Inner projections for two particles on a 4-sphere, with softened dipolar repulsion

Two spin-½ fermions on the surface of a 4-sphere in ℝ⁵ have H = −½(∇₁² + ∇₂²) + V, with V = 30/(1 + r³) along the chord r, for unit radius. E is the lowest level of symmetry ¹P°, whose states are functions of r times z₁ + z₂.

Bounds are rounded outwards (lower ones down, upper ones up). Gaps come from the printed numbers.

Write the state as f(r) times the free state with orbital momenta 0 and 1. On f, H = 2 + K + V, and means ⟨…⟩ have the weight r³(4 − r²)² on [0, 2]. Here Krᵏ = ¼k(k + 8) rᵏ − k(k + 2) rᵏ⁻², so Kr² = −8 + 5r² and Kr³ = −15r + (33/4)r³. Its levels are 0, 5, 12, 21, … ⟨Krᵏ⟩ = 0 and ⟨r⟩ = 128/105 give ⟨r²⟩ = 8/5, ⟨r³⟩ = 512/231, ⟨r⁴⟩ = 16/5, ⟨r⁵⟩ = 2048/429, ⟨r⁶⟩ = 256/35, ⟨r⁷⟩ = 8192/715, ⟨r⁸⟩ = 128/7 and ⟨r⁹⟩ = 32768/1105.

Schwarz's inequality gives V ≥ |g⟩⟨g|/⟨g²/V⟩ for any g. Choosing g = (K − ε)f makes this weaker repulsion solvable: it lifts as many of K's levels above ε as the quadratic form G = ⟨fg⟩ + ⟨g²/V⟩ has negative directions. Try f = 1, with Kf = 0 and 1/V = (1 + r³)/30:
⟨(1 + r³)f²⟩ = ⟨1 + r³⟩ = 1 + 512/231 = 743/231.
So G = (743/6930)ε² − ε, negative from 0 to 9.327. K's next level is 5, so this proves only E − 2 ≥ 5.

At ε = 8.28, two levels must be lifted:
f = 1 − 0.28r² − 0.12r³
g = −6.04 + 1.8r + 0.9184r² + 0.0036r³
⟨fg⟩ ≈ −1.221
⟨g²/V⟩ ≈ 0.4998;
f = 1 − 2.2r² + 4.4r³
g = 9.32 − 66r + 7.216r² − 0.132r³
⟨fg⟩ ≈ ⟨9.32 − 66r − 13.288r² + 186.076r³ − 306.2752r⁴ + 32.0408r⁵ − 0.5808r⁶⟩ ≈ −511.339
⟨g²/V⟩ ≈ ⟨2.895413 − 41.008r + 149.6835r² − 28.937r³ − 38.69151r⁴ + 149.62r⁵ − 31.83184r⁶ + 2.316489r⁷ − 0.0635008r⁸ + 0.0005808r⁹⟩ ≈ 511.288.
G ≈ [[−0.7212, −0.00193], [−0.00193, −0.051]] is negative definite, so E − 2 ≥ 8.28. Bazley's projection on 1, 2, 4, 8 and 16 of K's eigenfunctions gives 5.000, 8.217, 8.2820567, 8.282064836 and 8.282064875.

Building f from the first n of 1, r², r³, …, with Rayleigh–Ritz in the same, encloses E − 2. Gaps are relative to V's shift of this level, about 8.28.
n | lower | upper | gap | time
2 | 8.21 | 8.45 | 2.9% | 10 ms
3 | 8.2806 | 8.2834 | 0.034% | 10 ms
4 | 8.28188 | 8.28216 | 0.0034% | 20 ms
6 | 8.2820635 | 8.2820652 | 2.1×10⁻⁵% | 30 ms
8 | 8.2820648675 | 8.2820648767 | 1.1×10⁻⁷% | 30 ms
So, with Bazley's lower bound, 10.282064875 ≤ E ≤ 10.2820648767.